Can He₂H₂⁵⁺ as an evenly spaced chain hold together at any size?

Nuclei 1–4, of charges 2, 1, 1, 2, are fixed on the z axis at 0, a, 2a and 3a. An electron in ℝ³, at distances r₁, …, r₄ from them, has H = −½Δ − 2/r₁ − 1/r₂ − 1/r₃ − 2/r₄ in atomic units. Does its ground energy E(a), plus the nuclear repulsion, ever fall below He⁺'s −2? If the charges are multiplied by t, below which t* does some size fall under the scaled atom's −2t²?

Bounds are rounded outwards (lower ones down, upper ones up), with coefficients of −1/a² rounded up and sizes after "up to" rounded down. The gap comes from the printed bounds.

The point group D∞h makes the sites within {1,4} and {2,3} equivalent. The repulsion is u/a with u = 5/1 + 4/2 + 4/3, which with exact distances is between 8.33 and 8.34. So He₂H₂⁵⁺ can be bound only where B = a(−2 − E) exceeds u.

Large a. For any vector field F, ‖∇ψ + Fψ‖² ≥ 0 shows that E is above the least value of W = potential + ½div F − ½F². Take F radial, of size Z(1 − r²/(0.5a)²), within 0.5a of each nucleus Z, and zero elsewhere. There the other charges Z′, at distances xa, attract by at most Φ/a + Gr/a², with Φ = Σ Z′/x and G = Σ Z′/(x(x − 0.5)). So W ≥ −Z²/2 − Φ/a − Gr/a² + (Z²r²/2 − 2Zr)/(0.5a)². Minimizing over r leaves −Z²/2 − Φ/a − (2 + 0.25G/Z)²/(0.5a²). Outside, W is harmonic, and it jumps up on leaving a sphere, so it is no lower. With exact distances and Φ and G rounded up, E is above the least of these:
site 1: Φ = 1/1 + 1/2 + 2/3 ≈ 2.17 and G = 1/(1×0.5) + 1/(2×1.5) + 2/(3×2.5) ≈ 2.6, giving −2 − 2.17/a − 10.9/a²;
site 2: Φ = 3/1 + 2/2 ≈ 4 and G = 3/(1×0.5) + 2/(2×1.5) ≈ 6.67, giving −0.5 − 4/a − 27/a².

Small a. E rises with a (Lieb–Simon) from the united atom's −18, so B ≤ u up to a = 8.33/16 ≥ 0.52. Birman–Schwinger floors carry that on. They keep 3 shells of Sturmians a site, and overstate the attraction by giving all later shells the next one's strength, 1/4:
E(0.52) ≥ −6.97 covers a ≤ 8.33/4.97, so up to 1.6.
E(1.6) ≥ −4.6 covers a ≤ 8.33/2.6, so up to 3.2.
From 3.2 on, the large-a formula gives B ≤ 7.7 ≤ 8.33. So no size of this He₂H₂⁵⁺ is bound. With 1 and 2 shells the steps only get to 1.3 and 2.3. It takes 2 steps with 3 shells (20 ms) and 2 steps with 4 shells (20 ms).

Charges times t, at size a/t, have t² times the energy and t³ times the repulsion, so t* = sup B/u. (Below it the cluster beats one atom and bare nuclei, though it may still break up in other ways.) The floors below use 20 shells, or where starred Neumann bracketing with a sphere around each nucleus. Between rows E rises, and a²E lies above its chord, being a minimum of functions linear in a. That gives a ceiling on B throughout the stretch from the row before. The last column, from Gaussians, is uncertified.
a | E ≥ | B ≤ | B ≤, throughout | B ≈
0.25 | −10.11 | 2.03 | 2.53 | 2.03
0.5 | −6.979 | 2.49 | 2.49 | 2.49
0.75 | −5.444 | 2.59 | 2.61 | 2.58
1 | −4.539 | 2.54 | 2.60 | 2.54
1.25 | −3.957 | 2.45 | 2.54 | 2.44
1.5 | −3.572 | 2.36 | 2.45 | 2.34
2 | −3.134 | 2.27 | 2.39 | 2.23
2.5 | −2.907 | 2.27 | 2.33 | 2.19
3 | −2.767 | 2.31 | 2.34 | 2.18
4 | −2.609 | 2.44 | 2.53 | 2.17
5 | −2.528 | 2.64 | 2.68 | 2.17
6 | −2.483 | 2.90 | 2.91 | 2.17
7.5 | −2.409* | 3.07 | 3.17 | 2.17
10 | −2.284* | 2.84 | 3.32 | 2.17
Beyond 10, the large-a formula gives B ≤ 3.26. At a = 0.75 a Sturmian trial function has E ≤ −5.439, so B reaches 2.57. The ceiling 3.32 comes from 7.5 ≤ a ≤ 10, where B is really about 2.17, so most of the slack there is in the floors. So 2.57/8.34 ≤ t* ≤ 3.32/8.33, or t* is in [0.308, 0.399], a gap of 30% of the lower end.